Weighted cluster bounds for the ionic Hubbard model on the Kekulé honeycomb lattice at n = 3/4

Spin-½ electrons move on an infinite two-dimensional lattice with sites A, B, C, D, E and F in each cell. Each cell's bonds, with the far end's cell offset in brackets, are of two types:
  α (in hexagons): A–B, A–F, B–C, C–D, D–E, E–F, with t = 1
  β (between hexagons): A–D(1,0), B–E(0,1), F–C(1,−1), with t = 0.8
Each site has three bonds.

  H = −Σ_bonds t T_ij + Σ_sites [U d_i + ε n_i],

with T_ij = Σ_σ (c†_iσ c_jσ + h.c.), n_i = n_i↑ + n_i↓ and d_i = n_i↑ n_i↓. Here U = 2; ε = 1 on A, C and E; ε = −1 on B, D and F. There are n = 3/4 electrons per site, or 9/2 per cell, and e is the ground-state energy per site. How well do clusters of 2 to 8 sites, and stars, bound e from below?

Bounds are rounded outwards (lower ones down, upper ones up), and levels are rounded down unless marked “about”. Unless stated otherwise, gaps and percentages come from the printed numbers.

Single bonds. Sharing each site's terms equally among its bonds writes H − μ Σ n_i, with μ = −2, as a sum of two-site operators h.
  α, 6 per cell (1 = A, 2 = B): h = −T_12 + (2/3)(d_1 + d_2) + n_1 + (1/3) n_2. Its covalent and two ionic singlets form [[4/3, −√2, −√2], [−√2, 8/3, 0], [−√2, 0, 4/3]]. With N = 0 to 4 electrons the lowest levels are 0, 2/3 − (1/3)√10 ≥ −0.3875, −0.4391, 8/3 − (1/3)√10 ≥ 1.6125 and 4.
  β, 3 per cell (1 = A, 2 = D): h = −0.8 T_12 + (2/3)(d_1 + d_2) + n_1 + (1/3) n_2. Its covalent and two ionic singlets form [[4/3, −0.8√2, −0.8√2], [−0.8√2, 8/3, 0], [−0.8√2, 0, 4/3]]. The levels are 0, −0.2, −0.0572, 1.8 and 4.
A cell has ⟨Σ n_i⟩ = 4.5, so e ≥ [6 × (−0.4391) + 3 × (−0.2) − 2 × 4.5]/6 = −2.0391.

Stars. Give each site its own terms, with μ = 0.2, and half of each of its bonds. Its neighbours then enter through a single orbital 2, with hopping ½√(Σt²).
  A, C and E: Σt² = 2 × 1² + 0.8², so h = −√0.66 T_12 + 2 d_1 + 0.8 n_1, with lowest levels 0, 0.4 − 0.1√82 ≥ −0.5056, −0.9227, 2.2 − 0.1√262 ≥ 0.5813 and 3.6 for N = 0 to 4.
  B, D and F: Σt² = 2 × 1² + 0.8², so h = −√0.66 T_12 + 2 d_1 − 1.2 n_1, with lowest levels 0, −0.6 − 0.1√102 ≥ −1.6100, −2.4065, −0.8 − 0.1√82 ≥ −1.7056 and −0.4 for N = 0 to 4.
So e ≥ [3 × (−0.9227) + 3 × (−2.4065) + 0.2 × 4.5]/6 = −1.5146.

Upper bounds come from trial states. Uncorrelated sites, filled at random so as to minimize just the on-site terms, have energy −0.25. A Hartree–Fock state (local spins up to 0.22, a net spin of 0.12 per site) gives e ≤ −1.1881. Separate strips holding 8/9 of the bonds, in matrix-product states of bond dimension 50, give e ≤ −1.1470. A gap is the distance from a lower bound to −1.1881, relative to the energy −0.25 + 1.1881 = 0.9381 gained over the uncorrelated sites.

Anderson's clusters. Averaging a ground state over the lattice's symmetries keeps its energy and gives equivalent terms equal means. The equivalent sites are A ~ C ~ E and B ~ D ~ F. So if a cluster operator h has the same total coefficient, for each type of term, as one cell of H − μ Σ n_i, then 6e − 4.5μ = ⟨h⟩, which is at least the lowest level λ of h over all sectors of particle number and Sᶻ. Each bound has its own best μ, and a cluster's means refer to a mixture of the lowest states of h with the right density. The table gives the lower bound on e when each total is shared equally, and when the shares are optimized. Sites are named by position, so B10 is site B of cell (1,0).
row | sites | shape | bonds | largest sector | equal weights | optimized | gap | seconds
(a) | A00 B00 E01 | path | 1α 1β | 9 | −2.0916 | −1.9476 | 81% | <0.1
(b) | A00 B00 C00 E01 | star | 2α 1β | 36 | −1.6872 | −1.6823 | 53% | 0.1
(c) | A00 B00 C00 D00 E01 | tree | 3α 1β | 100 | −1.6681 | −1.5789 | 42% | 0.2
(d) | A00 B00 E01 F01 C10 D10 | 6-ring | 3α 3β | 400 | −1.5688 | −1.5688 | 41% | 0.1
(e) | A00 B00 C00 D01 E01 F01 | tree | 4α 1β | 400 | −1.5707 | −1.4175 | 24% | 0.5
(f) | A00 B00 C00 D00 E00 F00 E01 | 6-ring, one dangling site | 6α 1β | 1225 | −1.6164 | −1.5270 | 36% | 1
(g) | A00 B00 C00 D00 D01 E01 F01 | tree | 5α 1β | 1225 | −1.5380 | −1.4054 | 23% | 2
(h) | A00 B00 C00 D00 E00 F00 D01 E01 | 6-ring, two dangling sites | 7α 1β | 4900 | −1.5860 | −1.4694 | 30% | 12
(i) | A00 B00 C00 F00 D01 E01 F01 D10 | tree | 5α 2β | 4900 | −1.4718 | −1.3753 | 20% | 13
With equal weights (f) and (h) each lose to some smaller cluster. Optimized, (e) with 6 sites beats every equal-weight row. At equal size, optimized (e) beats (d), (g) beats (f) and (i) beats (h) despite having fewer bonds.

Number the sites as listed, from 1. Row (a) has bonds α 12, β 23. Its optimized weights, at μ = −1.42, round to
  h = −6 T_12 − 2.4 T_23 + 5.75 d_1 + 0.25 d_3 + 6 d_2 + 5.59 n_1 + 1.67 n_3 + 1.26 n_2.
With 0, 1, 2, … electrons the lowest levels are about 0.00, −3.69, −5.295, −2.72, 0.17, 13.26, 29.04. The proved minimum gives e ≥ [−5.2954 − 1.42 × 4.5]/6 ≥ −1.9476.

Row (c) has bonds α 12 23 34, β 25. Its optimized weights, at μ = −0.32, round to
  h = −1.38 T_12 − 2.98 T_23 − 1.64 T_34 − 2.4 T_25 + 0.57 d_1 + 3.94 d_3 + 1.49 d_5 + 5.79 d_2 + 0.21 d_4 + 0.18 n_1 + 2.88 n_3 + 0.9 n_5 − 2.48 n_2 + 0.44 n_4.
The levels are about 0.00, −5.02, −7.89, −8.033, −8.034, −7.50, −6.61, −3.86, −0.55, 6.79, 15.84. The proved minimum gives e ≥ [−8.0342 − 0.32 × 4.5]/6 ≥ −1.5791. A separate certificate, not shown, has less rounded coefficients, and its own minimum over all particle numbers gives −1.5789.

Row (e) has bonds α 12 23 45 56, β 25. Its optimized weights, at μ = −0.33, round to
  h = −0.57(T_12 + T_23)/2 − 5.43(T_45 + T_56)/2 − 2.4 T_25 + 0.1(d_1 + d_3)/2 + 5.9 d_5 + 2.13 d_2 + 3.87(d_4 + d_6)/2 + 0.35(n_1 + n_3)/2 + 3.64 n_5 − 0.62 n_2 − 1.39(n_4 + n_6)/2.
The levels are about 0.00, −3.54, −6.45, −6.91, −7.021, −7.020, −6.84, −6.62, −6.07, −5.02, −3.63, 4.41, 15.96. The proved minimum gives e ≥ [−7.0214 − 0.33 × 4.5]/6 ≥ −1.4178. A separate certificate with less rounded coefficients gives −1.4175.

Row (g) has bonds α 12 23 34 56 67, β 26. In its certificate, at μ = −0.33, h is the sum over rows of the coefficient times the average of the operators.
operators | equal share | mean at equal shares (uncertified) | optimized coefficient, rounded
T_ij on α bonds, total −6:
  T_12 | 1/5 | 0.83 | −0.47
  T_23 | 1/5 | 0.81 | −0.77
  T_34 | 1/5 | 1.31 | −0.31
  T_56, T_67 | 2/5 | 0.80 | −4.45
d_i on A, C and E, total 6:
  d_1 | 1/3 | 0.004 | 0.04
  d_3 | 1/3 | 0.04 | 0.67
  d_6 | 1/3 | 0.08 | 5.29
d_i on B, D and F, total 6:
  d_2 | 1/4 | 0.29 | 3.21
  d_4 | 1/4 | 0.24 | 0.03
  d_5, d_7 | 1/2 | 0.09 | 2.76
n_i on A, C and E, total 3.99:
  n_1 | 1/3 | 0.18 | 0.19
  n_3 | 1/3 | 0.50 | 0.52
  n_6 | 1/3 | 0.65 | 3.28
n_i on B, D and F, total −2.01:
  n_2 | 1/4 | 1.11 | −1.05
  n_4 | 1/4 | 1.12 | 0.05
  n_5, n_7 | 1/2 | 1.00 | −1.01
The terms that leave no choice add −2.4 T_26.
The levels are about 0.00, −3.25, −5.87, −6.57, −6.943, −6.949, −6.946, −6.907, −6.50, −6.00, −5.29, −3.67, −1.60, 5.63, 15.96. The proved minimum gives e ≥ [−6.9490 − 0.33 × 4.5]/6 ≥ −1.4057. A separate certificate with less rounded coefficients gives −1.4054. Equal weights let ⟨T_34⟩ exceed ⟨T_56⟩ by 0.51, and the optimum brings both to about 1.04.

Reweighting (g) gains 0.1326, or 38% of its gap at equal weights. By the unrounded bounds of separate runs, reweighting only d_i gives 44% of that gain, only n_i gives 43% and only T_ij gives 10%. Reweighting all but d_i gives 76%, all but n_i gives 61% and all but T_ij gives 68%.

The gap 0.2173 of (g) splits among the terms of H by the difference of their uncertified means:
term | coefficient per site | mean in the bound | in the best trial state | part of the gap
T_ij on α bonds | −1 | 1.037 | 0.866 | 0.171
T_ij on β bonds | −0.4 | 0.861 | 0.697 | 0.066
d_i on A, C and E | 1 | 0.045 | 0.044 | −0.001
d_i on B, D and F | 1 | 0.168 | 0.241 | 0.073
n_i on A, C and E | 0.5 | 0.513 | 0.421 | −0.046
n_i on B, D and F | −0.5 | 0.987 | 1.079 | −0.046

Result: −1.3753 ≤ e ≤ −1.1881, a gap of 20%. The lower bound comes from row (i), by a separate certificate that is not shown.